TM gap above band 3 of a hexagonal photonic crystal of round rods, with plane group p6

Light in the plane of an infinite crystal obeys −∇²E = (2πν)² εE, for the field perpendicular to the plane, where ν is 1 over the vacuum wavelength. The cell is spanned by two unit vectors 120° apart. With centres in fractional coordinates, ε = 12 in discs of radius 0.08 centred at (0.15, 0.35), (0.2, 0.85), (0.35, 0.2), (0.65, 0.8), (0.8, 0.15) and (0.85, 0.65); and ε = 1 elsewhere. Bound max ν₃(k) and min ν₄(k) over the Brillouin zone.

Bounds, including that on |k|, are rounded outwards (lower ones down, upper ones up). So are the percentages that bound gap/midgap, which come from the printed bounds on ν.

Wave vectors are listed in the reciprocal basis, so exp(2πi G·r) is periodic for integers G = (h, j), and |G|² = (4/3)[h² + hj + j²]. The discs fill f = 6×π×0.08²/(√3/2) ≈ 0.1393 of the cell. So ε has mean 2.532 and Fourier coefficients 11 × f F S, where F = 2J₁(x)/x at x = 2π|G| × radius, and S is the mean of exp(−2πi G·r) over the centres. These are the first few, with each entry calculated from unrounded values:

G | G² | x | F | S | coefficient
(1, 0) | 4/3 | 0.58 | 0.958 | 0.103 | 0.151
(1, 1) | 4 | 1.01 | 0.879 | −0.333 | −0.449
(2, 0) | 16/3 | 1.16 | 0.841 | −0.476 | −0.613
(1, 2) | 28/3 | 1.54 | 0.733 | 0.466 | 0.523
(2, 1) | 28/3 | 1.54 | 0.733 | 0.074 | 0.083
(3, 0) | 12 | 1.74 | 0.666 | −0.270 | −0.275
(2, 2) | 16 | 2.01 | 0.573 | 0.873 | 0.766

Write [g] for a function's matrix in the kept plane waves. Ritz's method, with [ε], gives upper bounds. By Cauchy–Schwarz, multiplication by a positive g is at least the operator that is [1/g]⁻¹ on those waves and 0 on the rest. Apply that to g = c − ε, with a constant c > 12. The omitted waves then decouple and see ε = c. So replacing [ε] by c − [1/g]⁻¹ gives lower bounds, so long as each omitted wave has |k + G|² ≥ cν².

Symmetry and time reversal leave 1/6 of the zone, a triangle with corners Γ = (0, 0), K′ = (2/3, −1/3) and K = (1/3, 1/3). There |k| ≤ 0.667, so c = (least omitted |G| − 0.667)²/0.7², rounded down, serves up to ν = 0.7. Where a coarse search puts the edges:

waves | next G² | c | ν₃ at Γ | ν₄ at M = (1/2, 0) | time
13 | 16/3 | 5.5 | ≤ 0.596, no lower bound | ≤ 0.653, no lower bound | 2 ms
43 | 52/3 | 24.9 | [0.520, 0.567] | [0.558, 0.608] | 6 ms
121 | 48 | 80 | [0.5522, 0.5568] | [0.5913, 0.5959] | 20 ms
349 | 388/3 | 233 | [0.55536, 0.55626] | [0.59431, 0.59526] | 0.2 s

With 349 waves, the symmetry points and corners have:

k | vacuum ν² | ν₃ | ν₄
Γ | 0, 4/3 (×6) | [0.555, 0.557] | [0.638, 0.640]
M = (1/2, 0) | 1/3 (×2), 1 (×2) | [0.524, 0.526] | [0.594, 0.596]
K′ | 4/9 (×3), 16/9 (×3) | [0.406, 0.408] | [0.651, 0.653]

The quadratic form is convex in k. So on a triangle, the top Ritz value in the centre's three lowest states is greatest at a corner, and bounds ν₃ from above. Five triangles give ν₃ ≤ 0.5923:

corners | its ν there
Γ, (1/3, −1/6), (1/6, 1/6) | 0.5888, 0.5477, 0.5477
(1/6, 1/6), (1/3, −1/6), (1/3, 1/12) | 0.5285, 0.5656, 0.5227
(1/6, 1/6), (1/3, 1/12), K | 0.5134, 0.5228, 0.4159
(1/3, −1/6), (1/2, 0), K | 0.5923, 0.5319, 0.4730
(1/3, −1/6), K′, (1/2, 0) | 0.5162, 0.4184, 0.5524

For ν₄, take the lower-bound form, replace it by its tangent in k at the centre, and add a large penalty, of rank three, on its own three lowest states there. The least eigenvalue is then at most ν₄², and concave in k, so it's least at a corner. Five triangles give ν₄ ≥ 0.5638, as the worst cell keeps the better bound that the same test gave on a larger cell, from which it was cut:

corners | its ν there | bound kept from a larger cell
Γ, (1/3, −1/6), (1/6, 1/6) | 0.6218, 0.5871, 0.5869 | –
(1/6, 1/6), (1/3, −1/6), K | 0.6154, 0.5314, 0.6287 | 0.5638 on Γ, (1/3, −1/6), K
(1/3, −1/6), (1/2, 0), (1/3, 1/12) | 0.6008, 0.5878, 0.5848 | –
(1/3, −1/6), K′, (1/2, 0) | 0.6101, 0.6442, 0.5699 | –
(1/3, 1/12), (1/2, 0), K | 0.6027, 0.5754, 0.6422 | –

Now bisect the worst cell repeatedly, each half keeping its parent's bound if that is better.

triangles | max ν₃ ≤ | min ν₄ ≥ | gap/midgap ≥ | time
1 + 1 | 0.6386 | 0.5442 | not proved | 92 ms
5 + 5 | 0.5923 | 0.5638 | not proved | 0.5 s
20 + 20 | 0.5566 | 0.5867 | 5.2% | 2.0 s
80 + 80 | 0.5563 | 0.5942 | 6.5% | 8.6 s

So 0.5563 < ν < 0.5942 has no TM mode. Conversely ν₃ ≥ 0.55536 at Γ and ν₄ ≤ 0.59526 at M = (1/2, 0), which encloses both edges and limits the ratio to 7.0%. Before rounding, the cutoff's uncertainty in those two levels makes up nearly all of the enclosures' combined width. Those two Ritz states hold 87% and 81% of their electric energy where ε = 12.

TE modes fill this gap: band 2 runs from below 0.516 at M = (1/2, 0) to above 0.699 at Γ.

With 151 waves and other sizes:

radius | max ν₃ | min ν₄
0.065 | [0.625, 0.633] | [0.661, 0.669]
0.075 | [0.573, 0.580] | [0.611, 0.618]
0.085 | [0.530, 0.537] | [0.569, 0.576]
0.095 | [0.495, 0.501] | [0.534, 0.540]